Comparing nine minima of two electrons on six charges 1/4

Two electrons move in the continuum around fixed charges 1/4, 1/4, 1/4, 1/4, 1/4 and 1/4. In atomic units Ĥ has their kinetic energy and all Coulomb energies, including C/R among the centres. E(R) is the lowest level of the symmetry named:
(a) X(1), X(2), X(3), X(4), X(5) and X(6) lie on a line in that order, with spacing R: ¹Σg⁺ (totally symmetric) of D∞h
(b) X(1) and X(2) are the poles of a regular octahedron with every edge R, and X(3), X(4), X(5) and X(6) go round its equator: ¹A₁g of Oh
(c) X(2), X(3), X(4), X(5) and X(6) go round a regular pentagon, at a distance R from X(1) at its centre: ¹A₁′ of D5h
(d) X(1) is the apex of a pentagonal pyramid with every edge R, and X(2), X(3), X(4), X(5) and X(6) go round its base: ¹A₁ of C5v
(e) X(1), X(2), X(3), X(4), X(5) and X(6) go round a regular hexagon of side R: ¹A₁g of D6h
(f) X(2) and X(3) are the poles of a trigonal bipyramid and X(4), X(5) and X(6) its equator, all at a distance R from X(1) at its centre: ¹A₁′ of D3h
(g) A right triangular prism with every edge R has X(1), X(2) and X(3) at its base, and X(4), X(5) and X(6) above them in that order: ¹A₁′ of D3h
(h) X(1), X(2) and X(3) are one row of a square grid of spacing R, and X(4), X(5) and X(6) lie beside them in that order: ¹Ag of D2h
(i) X(1), X(2) and X(3) form an equilateral triangle of side 2R, and X(4), X(5) and X(6) are the midpoints of the sides opposite them, in that order: ¹A₁′ of D3h
How do their minima over R compare?

Bounds are rounded outwards (lower ones down, upper ones up). Differences between minima and their percentages come from the printed bounds.

At sizes chosen from an uncertified scan of each curve, correlated Gaussians give upper bounds. Lower bounds come from Bazley's projection of the repulsion, or from Temple's inequality weighted by the inverse kinetic energy, with Bazley's bound on the next level of the same symmetry. Near each minimum:

curve | C | enclosures of E at sizes R
(a) | 5·(1/16)/1 + 4·(1/16)/2 + 3·(1/16)/3 + 2·(1/16)/4 + (1/16)/5 ≈ 0.544 | [−0.23211172, −0.23210961] at 1.822, [−0.23211528, −0.23211312] at 1.84, [−0.23211111, −0.23210902] at 1.849
(b) | 12·(1/16)/1 + 3·(1/16)/1.414 ≈ 0.883 | [−0.29738533, −0.29738342] at 2.217, [−0.29738763, −0.29738610] at 2.23, [−0.29738455, −0.29738308] at 2.237
(c) | 5·(1/16)/1 + 5·(1/16)/1.176 + 5·(1/16)/1.902 ≈ 0.743 | [−0.28330945, −0.28330778] at 1.942, [−0.28331230, −0.28331068] at 1.95, [−0.28330917, −0.28330744] at 1.96
(d) | 10·(1/16)/1 + 5·(1/16)/1.618 ≈ 0.818 | [−0.28830051, −0.28829780] at 2.1, [−0.28830525, −0.28830260] at 2.11, [−0.28830075, −0.28829800] at 2.124
(e) | 6·(1/16)/1 + 6·(1/16)/1.732 + 3·(1/16)/2 ≈ 0.685 | [−0.27333607, −0.27333047] at 1.8, [−0.27334824, −0.27334140] at 1.82, [−0.27333355, −0.27332795] at 1.835
(f) | 5·(1/16)/1 + 6·(1/16)/1.414 + 3·(1/16)/1.732 + (1/16)/2 ≈ 0.717 | [−0.28956512, −0.28955876] at 1.83, [−0.28958438, −0.28957521] at 1.85, [−0.28956708, −0.28955987] at 1.868
(g) | 9·(1/16)/1 + 6·(1/16)/1.414 ≈ 0.828 | [−0.29379441, −0.29378791] at 2.083, [−0.29380455, −0.29379877] at 2.1, [−0.29379515, −0.29378915] at 2.117
(h) | 7·(1/16)/1 + 4·(1/16)/1.414 + 2·(1/16)/2 + 2·(1/16)/2.236 ≈ 0.733 | [−0.27678818, −0.27677997] at 1.94, [−0.27680204, −0.27679444] at 1.96, [−0.27678800, −0.27678009] at 1.98
(i) | 9·(1/16)/1 + 3·(1/16)/1.732 + 3·(1/16)/2 ≈ 0.765 | [−0.27872322, −0.27871874] at 2.018, [−0.27873027, −0.27872635] at 2.03, [−0.27872301, −0.27871923] at 2.048

Scaling lengths by R turns R²Ĥ into a kinetic energy plus R times a fixed potential, so R²E is concave and lies above its chords. The chords through those sizes bound the minimum, and chords through further ones, which are not listed, show that E is higher in the rest of the range given. Where that range is open at one end or both, bounds without the electrons' repulsion cover what remains.

curve | sizes solved | range | R at the minimum | minimum | above (b)
(a) | 15 | all R | 1.822 to 1.849 | [−0.2321193, −0.23211312] | [0.06526680, 0.06527608] (±0.0071%)
(b) | 12 | all R | 2.217 to 2.237 | [−0.2973892, −0.29738610] | —
(c) | 12 | all R | 1.942 to 1.96 | [−0.2833130, −0.28331068] | [0.01407310, 0.01407852] (±0.019%)
(d) | 12 | all R | 2.1 to 2.124 | [−0.2883066, −0.28830260] | [0.00907950, 0.00908660] (±0.039%)
(e) | 11 | all R | 1.8 to 1.835 | [−0.2733517, −0.27334140] | [0.02403440, 0.02404780] (±0.028%)
(f) | 11 | all R | 1.83 to 1.868 | [−0.2895861, −0.28957521] | [0.00780000, 0.00781399] (±0.090%)
(g) | 11 | all R | 2.083 to 2.117 | [−0.2938058, −0.29379877] | [0.00358030, 0.00359043] (±0.14%)
(h) | 11 | all R | 1.94 to 1.98 | [−0.2768041, −0.27679444] | [0.02058200, 0.02059476] (±0.031%)
(i) | 11 | all R | 2.018 to 2.048 | [−0.2787327, −0.27872635] | [0.01865340, 0.01866285] (±0.025%)

The minima are ordered (b) < (g) < (f) < (d) < (c) < (i) < (h) < (e) < (a). At R = 2.23, (b) is at least 0.00358030 below each of the others anywhere in its range. Nothing is proved about other shapes.